The third electron miniband of a GaAs/AlGaAs superlattice with eight layers in 53 nm

At zero in-plane momentum, an electron's envelope u(z) has H = −(d/dz) p (d/dz) + V, with p = (38.1/m) meV nm² for a relative mass m. These model layers repeat without end:

layer | material | d (nm) | V (meV) | m
1 | Al0.2Ga0.8As | 3 | 165 | 0.084
2 | GaAs | 10 | 0 | 0.067
3 | Al0.2Ga0.8As | 2.5 | 165 | 0.084
4 | GaAs | 10 | 0 | 0.067
5 | Al0.2Ga0.8As | 2.5 | 165 | 0.084
6 | GaAs | 10 | 0 | 0.067
7 | Al0.2Ga0.8As | 3 | 165 | 0.084
8 | GaAs | 12 | 0 | 0.067

Enclose miniband 3 for all Bloch vectors, in meV.

All bounds are rounded outwards (lower ones down, upper ones up). Widths, gaps and percentages come from the printed bounds.

A free (Neumann) cut lets u jump, so it can only lower the levels. A hard (Dirichlet) one forces u = 0, and can only raise them. Neither leaves any dependence on the Bloch vector. Cutting all eight interfaces leaves boxes with levels V + p(jπ/d)², from j = 0 if free and j = 1 if hard. Here p ≈ 453.6, 568.7, 453.6, 568.7, 453.6, 568.7, 453.6, 568.7 and pπ²/d² ≈ 497, 56.1, 716, 56.1, 716, 56.1, 497, 39.0. Rounded outwards, the free levels start 0, 0, 0, 0 and the hard ones 39, 57, 57, 57.

Cutting through the middles of layers 1, 3, 5 and 7 leaves four wells.

between layers | lowest free levels ≥ | lowest hard levels ≤
1 and 3 | 21.6, 88.4 | 34.3, 137.5
3 and 5 | 20.9, 86.8 | 35.2
5 and 7 | 21.6, 88.4 | 34.3, 137.5
7 and 1 | 17.7, 70.9 | 25.1, 100.4

Sorted, these put miniband 3 in [21.6, 34.3] and miniband 4 above 21.6, which doesn't separate them.

Each level is certified by a count. A layer's solution with end values u and w gives ⟨H − E⟩ = a(u² + w²) − 2buw, where q = √(|E − V|/p), a = pq cot qd and b = pq/sin qd (hyperbolic if E < V). Adding these forms gives an exact Schur complement, a cyclic matrix in which neighbouring interfaces couple by −b (the last by +b if u is antiperiodic). So the levels below E number Σ ⌊qd/π⌋, over layers with E > V, plus that matrix's negative pivots (Wittrick–Williams).

By Floquet theory the bottom of miniband 3 is the third periodic level. At E = 26.8, with p and q unrounded in the later columns:

layer | E − V | q | qd | a | b
1 | −138.2 | 0.5520 | 1.656 | 269.31 | 99.21
2 | 26.8 | 0.2171 | 2.171 | −84.48 | 149.59
3 | −138.2 | 0.5520 | 1.380 | 284.20 | 134.49
4 | 26.8 | 0.2171 | 2.171 | −84.48 | 149.59
5 | −138.2 | 0.5520 | 1.380 | 284.20 | 134.49
6 | 26.8 | 0.2171 | 2.171 | −84.48 | 149.59
7 | −138.2 | 0.5520 | 1.656 | 269.31 | 99.21
8 | 26.8 | 0.2171 | 2.605 | −207.59 | 241.52

From the interface before layer 1, the diagonal is 61.72, 184.83, 199.72, 199.72, 199.72, 199.72, 184.83, 61.72 and the corner entry −241.52. These rounded entries have pivots 61.7, 25.4, −683, 226, 101, 20.3, −919, 21.1, of the same signs as the exact ones, so the count is 0 + 2 = 2 and the bottom is above 26.8.

The top of miniband 3 is the third antiperiodic level. At E = 28.6:

layer | E − V | q | qd | a | b
1 | −136.4 | 0.5484 | 1.645 | 267.97 | 99.72
2 | 28.6 | 0.2243 | 2.243 | −101.42 | 162.94
3 | −136.4 | 0.5484 | 1.371 | 283.00 | 134.99
4 | 28.6 | 0.2243 | 2.243 | −101.42 | 162.94
5 | −136.4 | 0.5484 | 1.371 | 283.00 | 134.99
6 | 28.6 | 0.2243 | 2.243 | −101.42 | 162.94
7 | −136.4 | 0.5484 | 1.645 | 267.97 | 99.72
8 | 28.6 | 0.2243 | 2.691 | −263.71 | 292.93

From the interface before layer 1, the diagonal is 4.26, 166.55, 181.58, 181.58, 181.58, 181.58, 166.55, 4.26 and the corner entry 292.93. These rounded entries have pivots 4.3, −2168, 194, 87.6, −122, 331, 86.4, −91.3, of the same signs as the exact ones, so the count is 0 + 3 = 3 and the top is below 28.6.

Bisecting on the same count gives the levels for each choice of cut:

cut at | bottom ≥ | top ≤ | excess over the last row's width | time
every interface | 0 | 57 | 3293% | –
every barrier | 21.6 | 34.3 | 656% | 0.3 s
middle of layer 1 only | 26.06 | 28.76 | 61% | 47 ms on average
middle of layer 2 only | 26.83 | 30.94 | 145% | –
middle of layer 3 only | 24.77 | 31.34 | 291% | –
middle of layer 4 only | 23.71 | 28.51 | 186% | –
middle of layer 5 only | 24.77 | 31.34 | 291% | –
middle of layer 6 only | 26.83 | 30.94 | 145% | –
middle of layer 7 only | 26.06 | 28.76 | 61% | –
middle of layer 8 only | 23.71 | 32.30 | 411% | –
no cut | 26.83 | 28.51 | – | 58 ms

The free cut in layer 3 loses about 2.1 at the bottom. Adding γu² just after it and subtracting γu² just before it changes nothing in the uncut crystal, but makes the bound 26.34 at γ = −93, 26.83 at γ = −190 and 26.37 at γ = −370 meV nm. These γ are chosen from the uncut crystal's edge state, as about half, once and twice its p(du/dz)/u ≈ −186 there.

With no cut, the bottom is also at most 26.84 and the top at least 28.50, so the width lies in [1.66, 1.68]. Miniband 2 ends in [23.71, 23.72], so the gap below lies in [3.11, 3.13]. Miniband 4 starts in [32.29, 32.30], so the gap above lies in [3.78, 3.80].